Positive kernels for the spin-½ chain with XX couplings 4/(r + 1)² and short-range Ising bonds

Each site n ∈ ℤ has a spin Sₙ of length ½ (ħ = 1), and

H = Σₙ Σᵣ J(r) (SˣₙSˣₙ₊ᵣ + SʸₙSʸₙ₊ᵣ) + Σₙ [0.5 SᶻₙSᶻₙ₊₁],

with J(r) = 4/(r + 1)² for every r ≥ 1. Bound the ground-state energy per site, e, with no cut-off on the range.

Bounds are rounded outwards (lower ones down, upper ones up), and each term of a lower bound, such as the self-energy, is rounded down. Gaps and percentages come from the printed numbers.

For a block of ℓ adjacent spins with total spin T, let Q(ℓ) = (Tˣ)² + (Tʸ)² ≥ 0. Summed over positions, it holds each pair at distance r < ℓ with weight 2(ℓ − r), and each [(Sˣₙ)² + (Sʸₙ)²] with weight ℓ. Since J = 1, 4/9, 1/4, 4/25, 1/9, 4/49, … is convex, the numbers a(ℓ) = [J(ℓ − 1) − 2J(ℓ) + J(ℓ + 1)]/2 are positive: a(4) = 37/1800, a(5) ≈ 0.00971, a(6) ≈ 0.00517, a(7) ≈ 0.00301, …. Per site, the sum of a(ℓ)Q(ℓ) over ℓ ≥ 4 is ½G(0) [(Sˣₙ)² + (Sʸₙ)²] + Σᵣ G(r) [SˣₙSˣₙ₊ᵣ + SʸₙSʸₙ₊ᵣ], where G equals J for r ≥ 3 and continues inwards along a straight line, G(2) = 17/50, G(1) = 43/100 and G(0) = 13/25. G is called a positive kernel because this operator is nonnegative. Odd blocks have half-integer spin and Q ≥ 1/2, so it is even at least (1/2)[a(5) + a(7) + …] ≥ 0.0077.

Taking that operator out of H leaves J − G = 57/100 at r = 1 and 47/450 at r = 2, the short-range terms, and the self-energy −(13/50) [(Sˣₙ)² + (Sʸₙ)²] = −13/100. Apart from that constant, this is the sum of the translates of

K = (57/200) (Sˣ₁Sˣ₂ + Sʸ₁Sʸ₂ + Sˣ₂Sˣ₃ + Sʸ₂Sʸ₃) + (47/450) (Sˣ₁Sˣ₃ + Sʸ₁Sʸ₃) + (1/4) (Sᶻ₁Sᶻ₂ + Sᶻ₂Sᶻ₃),

and so at least K's lowest level per site. The sectors of K begin at −0.25654 for total Sᶻ = ±½ (3 states) and 0.125 for ±3/2 (1). So e ≥ −0.2566 − 0.13 + 0.0077 = −0.3789.

A matrix-product state of bond dimension 24, with blocks of over 49 spins bounded piecewise by Cauchy–Schwarz, gives e ≤ −0.334. It has ⟨Q(4)⟩ = 0.50, ⟨Q(5)⟩ = 0.58, ⟨Q(6)⟩ = 0.55, ⟨Q(7)⟩ = 0.60 and ⟨Q(12)⟩ = 0.62. Its Σ a(ℓ)[⟨Q(ℓ)⟩ − min Q(ℓ)] over 4 ≤ ℓ ≤ 49 is 0.017, which is 38% of the gap from −0.334 down to −0.3789.

Using only blocks with ℓ ≥ 6 gives G(0), …, G(4) ≈ 0.2585, 0.2290, 0.1995, 0.1701, 0.1406, so J − G ≈ 0.7710, 0.2449, 0.0799, 0.0194. Sharing each remaining term unevenly among its copies on five spins gives

K = 0.1 (Sˣ₁Sˣ₂ + Sʸ₁Sʸ₂) + 0.2855 (Sˣ₂Sˣ₃ + Sʸ₂Sʸ₃) + 0.2855 (Sˣ₃Sˣ₄ + Sʸ₃Sʸ₄) + 0.1 (Sˣ₄Sˣ₅ + Sʸ₄Sʸ₅) + 0.2449 (Sˣ₂Sˣ₄ + Sʸ₂Sʸ₄) + 0.03995 (Sˣ₁Sˣ₄ + Sʸ₁Sʸ₄) + 0.03995 (Sˣ₂Sˣ₅ + Sʸ₂Sʸ₅) + 0.0194 (Sˣ₁Sˣ₅ + Sʸ₁Sʸ₅) + 0.1 Sᶻ₁Sᶻ₂ + 0.15 Sᶻ₂Sᶻ₃ + 0.15 Sᶻ₃Sᶻ₄ + 0.1 Sᶻ₄Sᶻ₅.

The sectors of K begin at −0.2949 for total Sᶻ = ±½, −0.173 for ±3/2 and 0.125 for ±5/2. So e ≥ −0.2949 − 0.0647 (self-energy) + 0.0028 (odd blocks) − 0.0001 (rounding of the couplings) = −0.3569.

Below, couplings that fit in a cluster are bounded by minimizing over density matrices with equal left and right marginals. The longer ones are each set to their least value, −0.5 J(r), or absorbed in a kernel that equals J at those distances. It is the straight line, or an optimized one that may hold any squares of weighted sums of 25 adjacent spins and reweight the odd blocks. A gap is the distance to −0.334 as a fraction of |e| ≈ 0.334.

spins | ΣJ beyond the cluster | bond by bond | gap | straight line | gap | optimized | gap | its time
3 | 1.1 | −0.913 | 173% | −0.3789 | 13% | −0.377 | 13% | 0.1 s
4 | 0.89 | −0.869 | 160% | −0.3787 | 13% | −0.377 | 13% | 0.2 s
5 | 0.73 | −0.708 | 112% | −0.356 | 6.6% | −0.355 | 6.3% | 0.2 s
6 | 0.61 | −0.687 | 106% | −0.356 | 6.6% | −0.355 | 6.3% | 0.3 s
7 | 0.53 | −0.609 | 82% | −0.348 | 4.2% | −0.347 | 3.9% | 0.4 s
8 | 0.47 | −0.596 | 78% | −0.348 | 4.2% | −0.347 | 3.9% | 3 s

Altogether −0.347 ≤ e ≤ −0.334. The lower bound comes from the table's optimized entry for eight spins, by a separate certificate that is not printed. On eight spins the optimized kernel leaves a gap of 0.013, 20 times smaller than the 0.262 from bounding far bonds one by one. The kernels there, and the uncertified means of SˣₙSˣₙ₊ᵣ + SʸₙSʸₙ₊ᵣ, are:

r | J | straight-line G | optimized G | mean with the optimized G | in the trial state
0 | – | 0.124 | 0.132 | – | –
1 | 1.0 | 0.115 | 0.126 | −0.301 | −0.293
2 | 0.44 | 0.106 | 0.120 | 0.119 | 0.108
3 | 0.25 | 0.096 | 0.110 | −0.112 | −0.086
4 | 0.16 | 0.087 | 0.099 | 0.089 | 0.059
5 | 0.11 | 0.078 | 0.086 | −0.112 | −0.052
6 | 0.082 | 0.068 | 0.074 | 0.119 | 0.041
7 | 0.063 | 0.059 | 0.062 | −0.301 | −0.037